Testing a local energy checked on a grid for a well between two plateaus

(a) A particle on the line has H = −d²/dx² + V with V = 4 tanh⁴x − tanh²x − (1/2) tanh x (ħ²/2m = 1). E₀ is its lowest energy. Put t = tanh x ∈ (−1, 1), so that t′ = 1 − t² and V = 4t⁴ − t² − t/2, which tends to 7/2 on the left and 5/2 on the right. Let C be the least value of Hξ/ξ at t = −1/2, 0 and 1/2, where ξ > 0 has −ξ′/ξ = 5t³ + 2t. Prove or refute the claim E₀ ≥ C.
(b) A particle on the line has H = −d²/dx² + V with V = 4 tanh⁴x − tanh²x − tanh x (ħ²/2m = 1). Put t = tanh x ∈ (−1, 1), so that t′ = 1 − t² and V = 4t⁴ − t² − t, which tends to 4 on the left and 2 on the right. The rest is as in (a).
(c) A particle on the line has H = −d²/dx² + V with V = 4 tanh⁴x − tanh²x − 2 tanh x (ħ²/2m = 1). Put t = tanh x ∈ (−1, 1), so that t′ = 1 − t² and V = 4t⁴ − t² − 2t, which tends to 5 on the left and 1 on the right. Let C be the least value of Hξ/ξ at t = −1/2, 0 and 1/2, where ξ > 0 has −ξ′/ξ = 4t²/3 − 1/6. The rest is as in (a).

Bounds are rounded outwards (lower ones down, upper ones up), and in the proof C is rounded towards E₀. Gaps and percentages come from the rounded numbers as printed.

(a) The local energy is 4t⁴ − t² − t/2 + (−15t⁴ + 13t² + 2) − (25t⁶ + 20t⁴ + 4t²) = −25t⁶ − 31t⁴ + 8t² − t/2 + 2, with the values
  t = −1/2: −25/64 − 31/16 + 2 + 1/4 + 2 = 123/64
  t = 0: 2
  t = 1/2: −25/64 − 31/16 + 2 − 1/4 + 2 = 91/64
so C = 91/64 > 1.421. But as t → 1 it tends to −25 − 31 + 8 − 1/2 + 2 = −93/2, which is lower, so Barta's inequality with ξ does not give C.

Take ψ = φ = e^(x/6) (sech x)^(4/3), so that ψ′/φ = 1/6 − 4t/3. Averaging over the normalized φ², (n + 8/3)⟨tⁿ⁺¹⟩ = n⟨tⁿ⁻¹⟩ + (1/3)⟨tⁿ⟩, so ⟨t⟩ = 1/8, ⟨t²⟩ = 25/88 and ⟨t⁴⟩ = 463/2992. Then
  kinetic = ⟨16t²/9 − 4t/9 + 1/36⟩ = 50/99 − 1/18 + 1/36 = 21/44
  potential = ⟨4t⁴ − t² − t/2⟩ = 463/748 − 25/88 − 1/16 = 815/2992
and E₀ ≤ 21/44 + 815/2992 = 2243/2992 < 0.750. That is less than C, so the claim is false.

A valid lower bound. For real W(x), integrating ‖ψ′ + Wψ‖² by parts gives H = A†A + U, with A = d/dx + W and U = V + W′ − W². As A†A ≥ 0, E₀ ≥ inf U, and a number lies under U if the difference can be written with no negative term. With W = kt³ + bt + a, U = −k²t⁶ + (−2bk − 3k + 4)t⁴ − 2akt³ + (−b² − b + 3k − 1)t² − (2ab + 1/2)t + b − a², and inf U is largest near a = −0.236, b = 0.812 and k = 0.638. For W = 2t³/3 + 4t/5 − 13/60,
  W′ = −2t⁴ + 6t²/5 + 4/5 and W² = 4t⁶/9 + 16t⁴/15 − 13t³/45 + 16t²/25 − 26t/75 + 169/3600
  U = −4t⁶/9 + 14t⁴/15 + 13t³/45 − 11t²/25 − 23t/150 + 2711/3600
  U − 587/900 = (t − 1/2)²[(t + 1)[(t + 2/3)²(16/27 − 4t/9) + (t/135 + 166/1215)] + 1/300] + t²/150 ≥ 0
so E₀ ≥ 587/900 > 0.652.

So 0.652 ≤ E₀ ≤ 0.750, a gap of 9.9% of the zero-point energy (0.994). Numerically (uncertified) E₀ ≈ 0.7305. On the same scale the lower bound misses it by 7.9%, and the upper by 2.0%. C ≈ 1.4219 lies above the numerical E₀ by 70% of that scale.

(b) The local energy is 4t⁴ − t² − t + (−15t⁴ + 13t² + 2) − (25t⁶ + 20t⁴ + 4t²) = −25t⁶ − 31t⁴ + 8t² − t + 2, with the values
  t = −1/2: −25/64 − 31/16 + 2 + 1/2 + 2 = 139/64
  t = 0: 2
  t = 1/2: −25/64 − 31/16 + 2 − 1/2 + 2 = 75/64
so C = 75/64 > 1.171. But as t → 1 it tends to −25 − 31 + 8 − 1 + 2 = −47, which is lower, so Barta's inequality with ξ does not give C.

Take ψ = φ = e^(x/2) (sech x)^(3/2), so that ψ′/φ = 1/2 − 3t/2. Averaging over the normalized φ², (n + 3)⟨tⁿ⁺¹⟩ = n⟨tⁿ⁻¹⟩ + ⟨tⁿ⟩, so ⟨t⟩ = 1/3, ⟨t²⟩ = 1/3 and ⟨t⁴⟩ = 1/5. Then
  kinetic = ⟨9t²/4 − 3t/2 + 1/4⟩ = 3/4 − 1/2 + 1/4 = 1/2
  potential = ⟨4t⁴ − t² − t⟩ = 4/5 − 1/3 − 1/3 = 2/15
and E₀ ≤ 1/2 + 2/15 = 19/30 < 0.634. That is less than C, so the claim is false.

A valid lower bound. With W = kt³ + bt + a, U = −k²t⁶ + (−2bk − 3k + 4)t⁴ − 2akt³ + (−b² − b + 3k − 1)t² − (2ab + 1)t + b − a², and inf U is largest near a = −0.322, b = 0.769 and k = 0.781. For W = 3t³/4 + 3t/4 − 7/20,
  W′ = −9t⁴/4 + 3t²/2 + 3/4 and W² = 9t⁶/16 + 9t⁴/8 − 21t³/40 + 9t²/16 − 21t/40 + 49/400
  U = −9t⁶/16 + 5t⁴/8 + 21t³/40 − t²/16 − 19t/40 + 251/400
  U − 9/20 = (t − 1/2)²[(t + 1)[(1 − t)[(9/16)(t + 1/2)² + 7/32] + 49/160] + 7/173] + (2187/44288)(t + 19/135)² ≥ 0
so E₀ ≥ 9/20 = 0.45.

So 0.450 ≤ E₀ ≤ 0.634, a gap of 17% of the zero-point energy (1.11). Numerically (uncertified) E₀ ≈ 0.6075. On the same scale the lower bound misses it by 14%, and the upper by 2.4%. C ≈ 1.1719 lies above the numerical E₀ by 51% of that scale.

(c) The local energy is 4t⁴ − t² − 2t + (8t/3 − 8t³/3) − (16t⁴/9 − 4t²/9 + 1/36) = 20t⁴/9 − 8t³/3 − 5t²/9 + 2t/3 − 1/36, with the values
  t = −1/2: 5/36 + 1/3 − 5/36 − 1/3 − 1/36 = −1/36
  t = 0: −1/36
  t = 1/2: 5/36 − 1/3 − 5/36 + 1/3 − 1/36 = −1/36
so C = −1/36 < −0.027. But as t → 1 it tends to 20/9 − 8/3 − 5/9 + 2/3 − 1/36 = −13/36, which is lower, so Barta's inequality with ξ does not give C.

With W = kt³ + bt + a, U = −k²t⁶ + (−2bk − 3k + 4)t⁴ − 2akt³ + (−b² − b + 3k − 1)t² − (2ab + 2)t + b − a², and inf U is largest near a = −0.622, b = 0.787 and k = 0.821. For W = 13t³/15 + 11t/15 − 19/30,
  W′ = −13t⁴/5 + 28t²/15 + 11/15 and W² = 169t⁶/225 + 286t⁴/225 − 247t³/225 + 121t²/225 − 209t/225 + 361/900
  U = −169t⁶/225 + 29t⁴/225 + 247t³/225 + 74t²/225 − 241t/225 + 299/900
  U = (t − 1/2)²[(t + 1)[(1 − t)[(169/225)(t + 1/2)² + 449/450] + 1/10] + 11/3600] + (17t/3600 + 29/2880) ≥ 0
so E₀ ≥ 0. That exceeds C, so the claim is true here.

Upper bound. The mean energy of any trial state is at least E₀. Take ψ = φ = e^x·(sech x)^(5/3), so that ψ′/φ = 1 − 5t/3. Averaging over the normalized φ², (n + 10/3)⟨tⁿ⁺¹⟩ = n⟨tⁿ⁻¹⟩ + 2⟨tⁿ⟩, so ⟨t⟩ = 3/5, ⟨t²⟩ = 33/65 and ⟨t⁴⟩ = 459/1235. Then
  kinetic = ⟨25t²/9 − 10t/3 + 1⟩ = 55/39 − 2 + 1 = 16/39
  potential = ⟨4t⁴ − t² − 2t⟩ = 1836/1235 − 33/65 − 6/5 = −21/95
and E₀ ≤ 16/39 − 21/95 = 701/3705 < 0.190.

So 0.000 ≤ E₀ ≤ 0.190, a gap of 23% of the binding energy (0.837 below the continuum at 1). Numerically (uncertified) E₀ ≈ 0.1627. On the same scale the lower bound misses it by 19%, and the upper by 3.3%. C ≈ −0.0278 lies below the numerical E₀ by 23% of that scale.